A particle in a polyiamond of 44 triangles

·· ·· ▲A ▼B ▲C ·· ▲D ▼E ▲F ▼G ·· ·· ·· ·· ··
▼H ▲I ▼J ▲K ▼L ▲M ▼N ▲O ▼P ·· ·· ·· ·· ·· ··
▲Q ▼R ▲S ▼T ▲U ▼V ▲W ▼X ▲Y ▼Z ▲a ▼b ▲c ▼d ▲e
·· ·· ·· ·· ▼f ▲g ▼h ▲i ▼j ▲k ▼l ▲m ·· ·· ··
·· ·· ·· ·· ·· ·· ▲n ▼o ▲p ▼q ▲r ·· ·· ·· ··

These equilateral triangles of side 1 are joined along their common edges. Bound the lowest eigenvalue λ₁ of the continuum −∇² with hard walls. How much must be known about the higher levels?

Bounds are rounded outwards (lower ones down, upper ones up), and the tabulated levels μ are rounded down and Ritz values up. Gaps come from the printed bounds.

The area is 11√3, so Faber–Krahn gives λ₁ ≥ 0.9535. Along the three lattice directions, chord lengths ℓ are at most (8, 5, 4) in V, W and X; (8, 4, 4) in U; (5, 5, 4) in M, N and O. Each chord costs at least π²/ℓ², |∇ψ|² is 2/3 of the three squared derivatives' sum, and no triangle, listed or not, has a smaller Σ1/ℓ² than the first, so λ₁ ≥ (2π²/3)(1/64 + 1/25 + 1/16) ≥ 0.7772.

Crouzeix–Raviart functions are linear on each triangle and match only at edge midpoints. Their lowest level μ obeys μu = 16u − 4s, where s sums u over the other edges of an edge's two triangles. By Collatz–Wielandt, the largest s/u for any positive u on the 52 inner edges bounds μ from below:

edge | u | s | s/u ≤
AB | 11 | 24 + 14 = 38 | 3.455
AJ | 24 | 11 + 29 + 45 = 85 | 3.542
BC | 14 | 11 + 39 = 50 | 3.572
CL | 39 | 14 + 57 + 69 = 140 | 3.590
DE | 14 | 40 + 11 = 51 | 3.643
DN | 40 | 14 + 70 + 62 = 146 | 3.650
EF | 11 | 14 + 8 + 17 = 39 | 3.546
FG | 8 | 11 + 17 = 28 | 3.500
FP | 17 | 11 + 8 + 42 = 61 | 3.589
HI | 14 | 29 + 20 = 49 | 3.500
IJ | 29 | 24 + 14 + 20 + 45 = 103 | 3.552
IR | 20 | 14 + 29 + 11 + 19 = 73 | 3.650
JK | 45 | 24 + 29 + 57 + 54 = 164 | 3.645
KL | 57 | 39 + 45 + 54 + 69 = 207 | 3.632
KT | 54 | 45 + 57 + 36 + 58 = 196 | 3.630
LM | 69 | 39 + 57 + 70 + 84 = 250 | 3.624
MN | 70 | 40 + 69 + 84 + 62 = 255 | 3.643
MV | 84 | 69 + 70 + 76 + 91 = 306 | 3.643
NO | 62 | 40 + 70 + 42 + 74 = 226 | 3.646
OP | 42 | 17 + 62 + 74 = 153 | 3.643
OX | 74 | 62 + 42 + 89 + 77 = 270 | 3.649
QR | 11 | 20 + 19 = 39 | 3.546
RS | 19 | 20 + 11 + 36 = 67 | 3.527
ST | 36 | 54 + 19 + 58 = 131 | 3.639
TU | 58 | 54 + 36 + 76 + 44 = 210 | 3.621
UV | 76 | 84 + 58 + 44 + 91 = 277 | 3.645
Uf | 44 | 58 + 76 + 26 = 160 | 3.637
VW | 91 | 84 + 76 + 89 + 82 = 331 | 3.638
WX | 89 | 74 + 91 + 82 + 77 = 324 | 3.641
Wh | 82 | 91 + 89 + 49 + 70 = 299 | 3.647
XY | 77 | 74 + 89 + 48 + 70 = 281 | 3.650
YZ | 48 | 77 + 70 + 26 = 173 | 3.605
Yj | 70 | 77 + 48 + 70 + 60 = 255 | 3.643
Za | 26 | 48 + 17 + 28 = 93 | 3.577
ab | 17 | 26 + 28 + 6 = 60 | 3.530
al | 28 | 26 + 17 + 40 + 19 = 102 | 3.643
bc | 6 | 17 + 2 = 19 | 3.167
cd | 2 | 6 + 1 = 7 | 3.500
de | 1 | 2 | 2.000
fg | 26 | 44 + 49 = 93 | 3.577
gh | 49 | 82 + 26 + 70 = 178 | 3.633
hi | 70 | 82 + 49 + 70 + 52 = 253 | 3.615
ij | 70 | 70 + 70 + 52 + 60 = 252 | 3.600
io | 52 | 70 + 70 + 22 + 27 = 189 | 3.635
jk | 60 | 70 + 70 + 40 + 39 = 219 | 3.650
kl | 40 | 28 + 60 + 39 + 19 = 146 | 3.650
kq | 39 | 60 + 40 + 23 + 17 = 140 | 3.590
lm | 19 | 28 + 40 = 68 | 3.579
no | 22 | 52 + 27 = 79 | 3.591
op | 27 | 52 + 22 + 23 = 97 | 3.593
pq | 23 | 39 + 27 + 17 = 83 | 3.609
qr | 17 | 39 + 23 = 62 | 3.648

So μ ≥ 16 − 4×73/20 = 7/5, from DN, IR, jk and kl. Liu's bound 1/λ₁ ≤ 1/μ + (0.1893h)² allows for what such functions miss on triangles of side h. With h = 1 it gives λ₁ ≥ 1.333. From above, take a continuous piecewise linear ψ with these values on the lattice with h = 1/2, where dots lie on the wall:

             ·   ·   ·       ·   ·   ·   ·   ·
           ·   3   3   ·   ·   3   2   1   ·
 ·   ·   ·   4   7   6   ·   6   6   3   ·
   ·   2   5   8  11  11  11  11   6   ·
     ·   3   7  11  14  16  16  12   ·   ·   ·   ·   ·   ·   ·
   ·   1   3   6  11  16  18  17  12   7   4   1   0   0   0   ·
 ·   ·   ·   ·   ·   9  14  16  15  12   8   4   ·   ·   ·   ·   ·
                   ·   6   9  11  12   9   5   2   ·
                     ·   ·   ·   7   8   5   ·   ·   ·
                           ·   2   4   4   2   ·
                         ·   ·   ·   ·   ·   ·   ·

With Σψ² = 4756 and Σψψ′ = 12516 over neighbouring pairs, λ₁ ≤ 32(14268 − 12516)/(14268 + 12516) ≤ 2.094. On finer meshes, the same two methods give:

h | edges | μ | lower | upper | gap/upper | time
1/2 | 236 | 1.687 | 1.661 | 2.080 | 20% | 10 ms
1/4 | 1000 | 1.7828 | 1.775 | 1.936 | 8.3% | 20 ms
1/8 | 4112 | 1.823 | 1.821 | 1.886 | 3.4% | 60 ms
1/16 | 16672 | 1.840 | 1.839 | 1.867 | 1.5% | 0.8 s (also bounding λ₂ to λ₅)

The finest mesh also proves λ₂ ≥ ρ = 2.88. For a normalized trial state u of energy Λ < ρ and a field σ with div σ = −Λu, let η² = ∫|σ − ∇u|². Lehmann–Goerisch gives 1/λ₁ ≤ 1/Λ + ρη²/(Λ²(ρ − Λ)).

degree | triangles | η² | lower | upper Λ | gap/upper | time
2 | 176 | 0.050 | 1.75 | 1.89 | 7.4% | 10 ms
4 | 176 | 0.0131 | 1.824 | 1.8612 | 2.0% | 20 ms
2 | 344, graded | 0.0066 | 1.840 | 1.859 | 1.0% | 20 ms
4 | 512, graded | 6.1×10⁻⁵ | 1.85289 | 1.85307 | 0.0097% | 70 ms

Keep degree 4 without grading, whose lowest Ritz values are 1.862, 2.912, 4.049 and 5.383. With n states, ρ must bound level n + 1 and exceed the n-th of these.

n | source of ρ | ρ | λ₁ ≥ | gap/1.862
1 | two equal discs (Krahn–Szegő) | 1.90 | 1.38 | 26%
1 | h = 1/2 | 2.63 | 1.817 | 2.4%
1 | h = 1/4 | 2.80 | 1.822 | 2.1%
1 | h = 1/16 | 2.88 | 1.824 | 2.0%
2 | h = 1/16 | 4.02 | 1.836 | 1.4%
4 | h = 1/16 | 6.60 | 1.842 | 1.1%